Building a superpotential for a spiked oscillator in two dimensions, one function at a time

In the continuum in two dimensions, H = −∇² + V(r) (ħ = 1, mass ½), with V(r) = r² + 10/r⁶. Bound the lowest level E with m = 0 and with |m| = 2 by factorizing H. Errors are relative to the kinetic energy.

Bounds are rounded outwards (lower ones down, upper ones up). Errors come from the printed numbers, unless stated otherwise.

For m = 0 and any φ(r), let A = d/dr − 1/(2r) + φ. On reduced radial functions H = A†A + L, where L = V + φ′ + φ/r − φ², so E ≥ inf L (Barta), as A†A ≥ 0. If the solution of Au = 0 has a finite norm and energy, it gives the upper bound ⟨L⟩. Maximizing inf L is a convex problem. Of 35 candidate terms, each step adds the one that does best and can be rounded and proved in interval arithmetic, with near ties going to the shorter formula. A few of the others, picked by rank, are compared with it, using unrounded and uncertified optima. The tables give each step's bounds, L at a few radii, and the time to round and prove the lower bound. Errors are measured from the middle of the node count's interval.

1. Alone, r e^(−r²) leaves an error of 157%. Using e^(−2r) instead would make it 1.1 times as large, and using r instead would make it 1.1 times as large. With φ = −4r e^(−r²), L = 10/r⁶ + r² − 8e^(−r²) + 8r²e^(−r²) − 16r²e^(−2r²) ≥ 3.74, tightest at r ≈ 1.4.
2. Adding r removes 72% of the error. That gain would be 98% as large with r/√(25 + r²), 88% with a constant and under 1% with 1/r³. With φ = −7r e^(−r²) + 0.5r, L = 10/r⁶ + 1 + 0.75r² − 14e^(−r²) + 21r²e^(−r²) − 49r²e^(−2r²) ≥ 5.31, tightest at r ≈ 1.2 and 2.1.
3. Adding 1/r² removes 90% of the error. That gain would be 65% as large with e^(−2r), 38% with r e^(−2r) and 17% with √r. With φ = 0.6r e^(−r²) + 0.91r − 4.32/r², L = 10/r⁶ − 18.6624/r⁴ + 4.32/r³ + 7.8624/r + 1.82 + 0.1719r² + 5.184e^(−r²)/r + 1.2e^(−r²) − 2.292r²e^(−r²) − 0.36r²e^(−2r²) ≥ 5.857, tightest at r ≈ 1.5 and 2.4.
4. Adding 1/r³ removes 73% of the error. That gain would be 96% as large with r e^(−2r). With φ = r e^(−r²) + 0.908r − 4.1/r² − 0.692/r³, L = 9.521136/r⁶ − 5.6744/r⁵ − 15.426/r⁴ + 4.1/r³ + 1.256672/r² + 7.4456/r + 1.816 + 0.175536r² + 1.384e^(−r²)/r² + 8.2e^(−r²)/r + 2e^(−r²) − 3.816r²e^(−r²) − r²e^(−2r²) ≥ 5.903, tightest at r ≈ 1.1, 1.7 and 2.5.
5. Adding r/(1 + r²) removes 94% of the error. That gain would be 99% as large with e^(−0.5r). With φ = 0.05r e^(−r²) + 0.987r − 0.85/r² − 2.9296/r³ − 1.6458r/(1 + r²), φ′ = 0.05(1 − 2r²)e^(−r²) + 0.987 + 1.7/r³ + 8.7888/r⁴ + 1.6458(1 + r)(r − 1)/(1 + r²)² and L ≥ 5.919, tightest at r ≈ 1.5 and 2.3.

A validated node count gives 5.92006404 < E < 5.92006405, with a kinetic energy near 1.39.
step | lower | error | upper | error | L(1) | L(1.4) | L(1.9) | L(2.3) | L(3) | time
1 | 3.74 | 157% | u ∉ L² | – | 8.83 | 3.75 | 4.35 | 5.53 | 9.02 | 10 ms
2 | 5.31 | 44% | ∞ | – | 7.69 | 5.72 | 5.46 | 5.52 | 7.79 | 20 ms
3 | 5.857 | 4.5% | 5.933 | 0.93% | 6.969 | 5.861 | 5.871 | 5.860 | 5.929 | 60 ms
4 | 5.903 | 1.2% | 5.92085 | 0.057% | 5.937 | 5.921 | 5.910 | 5.909 | 5.965 | 80 ms
5 | 5.919 | 0.077% | 5.9200654 | 0.000097% | 5.9211 | 5.9192 | 5.9198 | 5.9191 | 5.9313 | 0.1 s

Refitting without one term multiplies the final unrounded error by 1.8 (r e^(−r²)), 640 (r), 35 (1/r²), 20 (1/r³) and 16 (r/(1 + r²)). At step 5 the dual optimum (uncertified), the lowest-energy distribution that these terms can't rule out, puts probabilities 0.0149, 0.4660 and 0.5191 at r ≈ 0.8991, 1.467 and 2.295. Its ⟨r⟩ ≈ 1.89 and ⟨V⟩ ≈ 4.53 compare with the true 1.89 and 4.54.

For |m| = 2, L = V + φ′ + 5φ/r − φ².

1. Alone, r leaves an error of 36%. Using r/√(25 + r²) instead would make it 1.1 times as large, and using r/(25 + r²) instead would make it 1.2 times as large. With φ = 0.9r, L = 10/r⁶ + 5.4 + 0.19r² ≥ 6.29, tightest at r ≈ 1.9.
2. Adding 1/r³ removes 92% of the error. That gain would be 94% as large with e^(−2r). With φ = 0.92r − 2.83/r³, L = 1.9911/r⁶ − 5.66/r⁴ + 5.2072/r² + 5.52 + 0.1536r² ≥ 7.11, tightest at r ≈ 2.1. Here u = r^(5/2) exp(−1.415/r² − 0.46r²).
3. Adding r e^(−0.25r²) removes 90% of the error. That gain would be 97% as large with r/(4 + r²). With φ = 0.959r − 2.7/r³ − 0.1297r e^(−0.25r²), L = 2.71/r⁶ − 5.4/r⁴ + 5.1786/r² + 5.754 + 0.080319r² − 0.70038e^(−0.25r²)/r² − 0.7782e^(−0.25r²) + 0.3136146r²e^(−0.25r²) − 0.01682209r²e^(−0.5r²) ≥ 7.1762, tightest at r ≈ 2.2.

A validated node count gives 7.183363 < E < 7.183364, with a kinetic energy near 2.46.
step | lower | error | upper | error | L(1) | L(1.5) | L(2) | L(2.5) | L(3) | time
1 | 6.29 | 36% | ∞ | – | 15.59 | 6.71 | 6.32 | 6.63 | 7.12 | 6 ms
2 | 7.11 | 3.0% | 7.18434 | 0.040% | 7.212 | 7.237 | 7.114 | 7.176 | 7.414 | 30 ms
3 | 7.1762 | 0.29% | 7.18356 | 0.0080% | 7.405 | 7.1766 | 7.1765 | 7.1771 | 7.1949 | 50 ms

At step 3 the dual optimum (uncertified), the lowest-energy distribution that these terms can't rule out, puts probabilities 0.32 and 0.68 at r ≈ 1.35 and 2.29. Its ⟨r⟩ ≈ 1.99 and ⟨V⟩ ≈ 4.72 compare with the true 1.99 and 4.72.

These factorizations alone put the excitation energy between 1.2561 and 1.2646.